24 strictly correlated electrons in a dome-shaped dot with a super-Gaussian core

In the continuous plane, 24 electrons have a density ρ that is the sum of a part ∝ exp(−r³), holding 3, and a part ∝ (1 − r²/36) for r < 6, holding 21. Pairs at distance d repel with w = 1/d − 1/√(d² + 16). V is the least mean repulsion of any plan, a joint distribution of the 24 positions with density ρ.

Bounds on V are rounded outwards (lower ones down, upper ones up), and percentages come from the printed numbers unless stated otherwise.

A first bound uses only ∫r²ρ ≈ 3·0.6595 + 21·12 ≈ 254.0. As Σ_{i<j} d² = 24Σ|r_i|² − |Σr_i|², the mean d² of the 276 pairs is at most (2/23)·254.0 ≈ 22.09, and since w is falling and convex in d², V is at least 276 times w at that d²: V ≥ 14.0.

Upper bounds. The mean number N(r) within r is 1, 2, … at r = 0.480, 0.701, 0.902, 1.12, 1.36, 1.64, 1.90, 2.14, 2.36, 2.57, 2.77, 2.96, 3.15, 3.34, 3.53, 3.71, 3.90, 4.09, 4.29, 4.50, 4.73, 4.99, 5.31. Cut ρ into 2400 thin annuli of equal weight, deal them into 100 equally likely configurations, optimize each one's angles and rotate it at random. Placing electrons at N(r) = t, 1 + t, 2 + t, … for 0 < t < 1 gives V ≤ 35.231, the zigzag t, 2 − t, 2 + t, 4 − t, 4 + t, … gives 35.149, and annealing the deal gives 35.070 (20 s).

Lower bounds. Suppose w ≥ g = u(r) + u(r′) + Σ_{l≤L} K_l(r, r′) cos lθ at all radii and mutual angles θ, where each kernel K_l is positive semidefinite. Summed over all pairs and self-pairs, its term is a sum of squared multipole moments, which average at least those of ρ (zero for l > 0). So V ≥ 23∫ρu + ½∬ρρK₀ − ½Σ∫ρK_l(r, r). A semidefinite program finds g in 22 radial splines, and interval arithmetic checks it everywhere, lowering it slightly where needed. Gaps to the best plan are relative to its repulsion:
L | unknowns | V ≥ | gap | time | g at r = r′ = 3
0 | 253 | 16.821 | 52% | 5 s | 0.0280
1 | 506 | 26.185 | 25% | 8 s | 0.0637 + 0.0609 cos θ
2 | 759 | 30.691 | 12% | 6 s | 0.0965 + 0.1142 cos θ + 0.0456 cos 2θ
3 | 1012 | 32.904 | 6.2% | 6 s | 0.1226 + 0.1560 cos θ + 0.0793 cos 2θ + 0.0309 cos 3θ
4 | 1265 | 34.002 | 3.0% | 7 s | 0.1419 + 0.1858 cos θ + 0.1046 cos 2θ + 0.0511 cos 3θ + 0.0185 cos 4θ
6 | 1771 | 34.830 | 0.68% | 10 s | 0.1660 + 0.2259 cos θ + 0.1374 cos 2θ + 0.0782 cos 3θ + 0.0408 cos 4θ + 0.0185 cos 5θ + 0.0063 cos 6θ
8 | 2277 | 34.996 | 0.21% | 19 s | 0.1758 + 0.2425 cos θ + 0.1520 cos 2θ + 0.0907 cos 3θ + 0.0512 cos 4θ + 0.0268 cos 5θ + 0.0125 cos 6θ + 0.0048 cos 7θ + 0.0013 cos 8θ
12 | 3289 | 35.006 | 0.18% | 31 s | 0.1772 + 0.2450 cos θ + 0.1543 cos 2θ + 0.0928 cos 3θ + 0.0531 cos 4θ + 0.0284 cos 5θ + 0.0137 cos 6θ + 0.0057 cos 7θ + 0.0019 cos 8θ + 0.0005 cos 9θ + 0.0001 cos 10θ + 0.0001 cos 11θ
Terms of g under 0.00005 in size are left out.

So 35.006 ≤ V ≤ 35.070. What follows is uncertified. In the best plan, multipole fluctuations account for 5% of the unrounded gap (l = 1), 5% (l = 2), 5% (l = 3), 4% (l = 4), 2% (l = 5) and 2% (l = 7). The rest is any other l, w − g on the plan's pairs, and discretization.

The bound's derivative approximates the Kantorovich potential v = δV/δρ; a trap −v would balance the repulsion. The last three columns are averages over the best plan, for an electron at r and for the count within r:
r | N(r) | ρ | v − v(5.7) | outward force | distance to nearest neighbour | count's variance
0.21 | 0.20 | 1.4 | 5.98 | 0.86 | 0.91 | 0.2
0.37 | 0.61 | 1.4 | 5.80 | 1.4 | 0.88 | 0.2
0.93 | 3.14 | 0.84 | 4.77 | 2.0 | 0.98 | 0.2
1.5 | 5.50 | 0.38 | 3.72 | 1.6 | 1.2 | 0.4
2.2 | 8.27 | 0.32 | 2.78 | 1.1 | 1.5 | 0.4
2.7 | 10.64 | 0.30 | 2.26 | 0.98 | 1.7 | 0.5
3.2 | 13.25 | 0.27 | 1.79 | 0.92 | 1.8 | 0.5
3.7 | 15.93 | 0.23 | 1.34 | 0.88 | 1.9 | 0.3
4.2 | 18.54 | 0.19 | 0.924 | 0.79 | 2.1 | 1.1
4.7 | 20.86 | 0.14 | 0.557 | 0.67 | 2.2 | 0.4
5.5 | 23.46 | 0.059 | 0.0945 | 0.48 | 2.5 | 0.2
5.7 | 23.80 | 0.036 | 0 | 0.44 | 2.7 | 0.2

How closely the rounded series for g follow w at r = r′ = 3 (rounded and not yet lowered, they can slightly exceed it):
θ | w | L = 1 | L = 2 | L = 4 | L = 12
15° | 1.0315 | 0.1225 | 0.2463 | 0.4573 | 0.6440
30° | 0.4109 | 0.1164 | 0.2182 | 0.3459 | 0.3959
45° | 0.2187 | 0.1068 | 0.1773 | 0.2186 | 0.2179
60° | 0.1333 | 0.0942 | 0.1308 | 0.1222 | 0.1325
75° | 0.0892 | 0.0795 | 0.0866 | 0.0725 | 0.0893
90° | 0.0642 | 0.0637 | 0.0509 | 0.0558 | 0.0641
105° | 0.0492 | 0.0479 | 0.0275 | 0.0486 | 0.0492
120° | 0.0400 | 0.0333 | 0.0166 | 0.0386 | 0.0399
150° | 0.0305 | 0.0110 | 0.0204 | 0.0240 | 0.0305
180° | 0.0280 | 0.0028 | 0.0279 | 0.0281 | 0.0278

Each program's dual is a relaxed pair distribution. In any plan 24 + 2⟨Σ_{i<j} cos lθ⟩ is a mean square, but these distributions need to keep it nonnegative only for l ≤ L:
l | L = 1 | L = 2 | L = 4 | L = 12 | plan
1 | 0.3 | 0.1 | 0.3 | 0.3 | 0.3
2 | −518 | 1.2 | 0.3 | 1.2 | 1.2
3 | 91 | −495 | 2.8 | 0.6 | 0.8
4 | 547 | 112 | 2.6 | 6 | 6
5 | −84 | 59 | −399 | 7 | 6
6 | −467 | 493 | 128 | 8 | 14